Classical Heisenberg spins on the star lattice, with J₁, J₂, J₄ and J₅

The infinite star lattice has sites (0,−5), (−5,0), (5,0), (3,1), (1,3), (0,5), repeated with periods (4,4) and (−4,8), with metric R² = x² + xy + y². Each site has a classical unit vector S in three dimensions, and H = Σ J Sᵢ·Sⱼ, counting each pair once, with couplings labelled by symmetry class.

class | R² | example | pairs per site
1 | 3 | (5,0) to (3,1) | 1
2 | 4 | (3,1) to (1,3) | 1/2
4 | 25 | (5,0) to (0,5) | 1
5 | 27 | (7,0) to (1,3) | 1

Bound the ground-state energy per site, E₀, for (J₁, J₂, J₄, J₅) = (5, 1, −1, −1), (10, 7, 1, 1), (12, 11, −9, −2) and (10, 5, −2, 1).

Decimal bounds are rounded outwards (lower ones down, upper ones up). The field that saturates the spins is rounded up, and gaps come from the printed bounds.

The Luttinger–Tisza method relaxes |S| = 1 on every site to ⟨|S|²⟩ = 1 on average. The energy is then a quadratic form in Fourier modes, so E₀ ≥ min λ(k), where λ is the lowest eigenvalue of Λ = ½ Σ J e^(ik·r), summed over the separations r from one sublattice to another. Here k·r = ux + vy, and the sublattices are those of (1,3), (3,1), (0,5), (0,−5), (5,0) and (−5,0). The nonzero upper entries are
Λ₁₂ = (1/2)J₂ e^(i(2u−2v))
Λ₁₃ = (1/2)J₁ e^(i(−u+2v)) + (1/2)J₅ e^(i(3u−6v))
Λ₁₄ = (1/2)J₄ e^(−5iu)
Λ₁₅ = (1/2)J₄ e^(5iv)
Λ₁₆ = (1/2)J₁ e^(i(−2u+v)) + (1/2)J₅ e^(i(6u−3v))
Λ₂₃ = (1/2)J₄ e^(5iu)
Λ₂₄ = (1/2)J₁ e^(i(u−2v)) + (1/2)J₅ e^(i(−3u+6v))
Λ₂₅ = (1/2)J₁ e^(i(2u−v)) + (1/2)J₅ e^(i(−6u+3v))
Λ₂₆ = (1/2)J₄ e^(−5iv)
Λ₃₄ = (1/2)J₂ e^(2iv)
Λ₃₅ = (1/2)J₄ e^(i(5u−5v))
Λ₃₆ = (1/2)J₁ e^(i(−u−v)) + (1/2)J₅ e^(i(3u+3v))
Λ₄₅ = (1/2)J₁ e^(i(u+v)) + (1/2)J₅ e^(i(−3u−3v))
Λ₄₆ = (1/2)J₄ e^(i(−5u+5v))
Λ₅₆ = (1/2)J₂ e^(2iu)

Symmetric points of the zone, with some exact eigenvalues, are:
k₁ = (0°, 0°): (J₂ − J₁ − J₄ − J₅)/2 (×2), (J₄ − J₁ − J₂ − J₅)/2 (×2), (2J₁ − J₂ − 2J₄ + 2J₅)/2, (2J₁ + J₂ + 2J₄ + 2J₅)/2
k₂ = (30°, 0°): (−J₁ − J₂ − 2J₄ − J₅)/2, (J₂ + 2J₄ − J₁ − J₅)/2, and four more
k₃ = (30°, 15°): (−J₁ − J₂ − J₄ − J₅)/2, (J₂ + J₄ − J₁ − J₅)/2, and four more

For (5, 1, −1, −1), in terms of each class's mean C = ⟨Sᵢ·Sⱼ⟩, the energy per site is E = 5C₁ + (1/2)C₂ − C₄ − C₅ ≥ −15/2. A squared sum of the spins a, b, c, … of a cluster is never negative, and averaging it over the cluster's symmetry images constrains these means. Brackets give the classes of its pairs. Elaborate squares can do better than simple ones, but are listed only where they match the best bound from λ.
On the equilateral triangle a (4,−1), b (5,0), c (3,1) [all pairs in class 1], ⟨|a + b + c|²⟩ = 3 + 6C₁, so L₁ = 1 + 2C₁ ≥ 0.
On the 4-site cluster a (4,−1), b (7,0), c (3,1), d (1,3) [ac in class 1; cd in 2; ab, ad, bc in a further class 3, with R² = 13; bd in 5], L₂ = ⟨|a − b + c + 2d|²⟩ = 7 + 2C₁ + 4C₂ − 4C₅ ≥ 0. So E + 19/4 = (19/8)L₁ + (1/8)L₂ + (1 − C₄) + (1/2)(1 − C₅) ≥ 0.
In floating point, λ = −3, −3.6098, −4.2061 at the symmetric points. The least found is −4.2061, at k₃. A grid of N steps along each reciprocal period misses at most B(2π/N)²/8, where B sums bounds on Λ's second derivatives in those phases. With B = 53/24, the grids N = 8, 64, 8192 (refined only where needed, in interval arithmetic) each have the least λ = −4.20606, and so prove E₀ ≥ −4.38, −4.2088, −4.2061, in 0.7 s.
Coplanar spins at azimuth k·r + φ on the site at r (one φ for each sublattice), with k = (30°, 10°), φ = (0°, 102.4°, −47.6°, 150°, −98.8°, −158.8°), all at polar angle 90° (as whenever none is given), have C = (−0.4056, −0.1949, 0.7725, 0.9765) and E ≤ −3.8744. Coplanar spins with k = (15°, 30°), φ = (0°, −150°, 135°, 75°, −150°, 0°) and polar angles (61°, 119°, 90°, 90°, 61°, 119°) have C = (−0.40644, −1/3, 0.91641, 0.75972) and E ≤ −3.8749. Noncoplanar spins, optimized in the 24-site cell with periods (8,8), (−8,16) (directions not listed), have C = (−0.4688, 0.0504, 0.9436, 0.9436) and E ≤ −4.2060. So −4.2061 ≤ E₀ ≤ −4.2060. Relative to the size of the upper bound, the gaps were 78% (bonds), 13% (squares) and 0.0024% (Luttinger–Tisza, all from the grid and rounding). The lower bound used only ⟨|S|²⟩ = 1, so it holds for every mode. The uniform mode has eigenvalue 7/2, so at magnetization M, E ≥ −4.2061 + 7.7061M², and a field h ≥ 15.42, which adds −hM, saturates the spins.

For (10, 7, 1, 1), E = 10C₁ + (7/2)C₂ + C₄ + C₅ ≥ −31/2.
On (4,−3), (7,0), (1,3) [all pairs in class 5], ⟨|a + b + c|²⟩ = 3 + 6C₅, so L₃ = 1 + 2C₅ ≥ 0. So E + 10 = 5L₁ + (1/2)L₃ + (7/2)(1 + C₂) + (1 + C₄) ≥ 0.
Here λ = −17/2, −10, −19/2 at the symmetric points. The least found is −10, at k₂.
Coplanar spins with k = (30°, 0°), φ = (0°, 120°, 150°, −30°, 180°, −60°) have C = (−1/2, −1, −1, −1/2) and E = −10. So E₀ = −10. The gaps were 55% (bonds) and 0 (squares).

For (12, 11, −9, −2), E = 12C₁ + (11/2)C₂ − 9C₄ − 2C₅ ≥ −57/2.
On a (4,−3), b (5,0), c (7,0), d (3,1), e (1,3) [bd in 1; bc, de in 2; ab, ad, be, cd in 3; ac, ae, ce in 5], L₄ = ⟨|b + c + d + e − a|²⟩ = 5 + 2C₁ + 4C₂ − 2C₅ ≥ 0. So E + 41/2 = 5L₁ + L₄ + (3/2)(1 + C₂) + 9(1 − C₄) ≥ 0.
Here λ = −15, −12, −16.8398 at the symmetric points. The least found is −16.8398, at k₃. With B = 1439/144, the grids N = 8, 64, 8192 each have the least λ = −16.8398, and so prove E₀ ≥ −17.62, −16.852, −16.8399.
Collinear spins with k = (−15°, 15°), φ = (0°, 60°, 135°, −75°, −75°, 135°) have C = (−1/3, −1/3, 1, 1) and E = −101/6. Noncoplanar spins, optimized in the 24-site cell with periods (8,8), (−8,16) (directions not listed), have C = (−0.34611, −0.30722, 0.99971, 0.99971) and E ≤ −16.8398. So −16.8399 ≤ E₀ ≤ −16.8398. The gaps were 69% (bonds), 22% (squares) and 0.00059% (Luttinger–Tisza, all from the grid and rounding).

For (10, 5, −2, 1), E = 10C₁ + (5/2)C₂ − 2C₄ + C₅ ≥ −31/2.
On (3,−4), (−4,1), (1,3) [all pairs in a further class 7, with R² = 39], ⟨|a + b + c|²⟩ = 3 + 6C₇, so 1 + 2C₇ ≥ 0. On a (5,0), b (3,1), c (8,1), d (0,5) [ab in 1; ac, bd in 3; ad, bc in 4; cd in a further class 8′, with R² = 48], ⟨|2a + 2b − c − d|²⟩ = 10 + 8C₁ − 8C₄ − 8C₃ + 2C₈′, so 5 + 4C₁ − 4C₄ − 4C₃ + C₈′ ≥ 0. On a (7,0), b (3,1), c (8,1), d (1,3), e (0,5) [ac, de in 1; bd in 2; ab, be in 3; bc in 4; ad in 5; ae, cd in 7; ce in 8′], ⟨|2b + d + e − a − 2c|²⟩ = 11 + 6C₁ + 4C₂ − 8C₄ − 2C₅ − 6C₇ − 4C₈′ ≥ 0. On a (4,−3), b (4,−1), c (5,0), d (7,0), e (3,1), f (1,3) [bc, be, ce in 1; ab, cd, ef in 2; ac, ae, bd, bf, cf, de in 3; ad, af, df in 5], ⟨|a + b + c + d + e + f|²⟩ = 6 + 6C₁ + 6C₂ + 6C₅ + 12C₃, so 1 + C₁ + C₂ + C₅ + 2C₃ ≥ 0. Adding these four with weights 3, 4, 1 and 8 cancels C₃, C₇ and C₈′ and leaves 42 + 30C₁ + 12C₂ − 24C₄ + 6C₅ ≥ 0, or L₅ = 7 + 5C₁ + 2C₂ − 4C₄ + C₅ ≥ 0. So E + 9 = (15/4)L₁ + (1/4)L₃ + (1/2)L₅ + (3/2)(1 + C₂) ≥ 0.
Here λ = −9, −6, −7 at the symmetric points. The least found is −9, at k₁.
Coplanar spins with k = (0°, 0°), φ = (0°, 180°, 120°, −60°, 60°, −120°) have C = (−1/2, −1, 1/2, −1/2) and E = −9. So E₀ = −9. The gaps were 72% (bonds) and 0 (squares).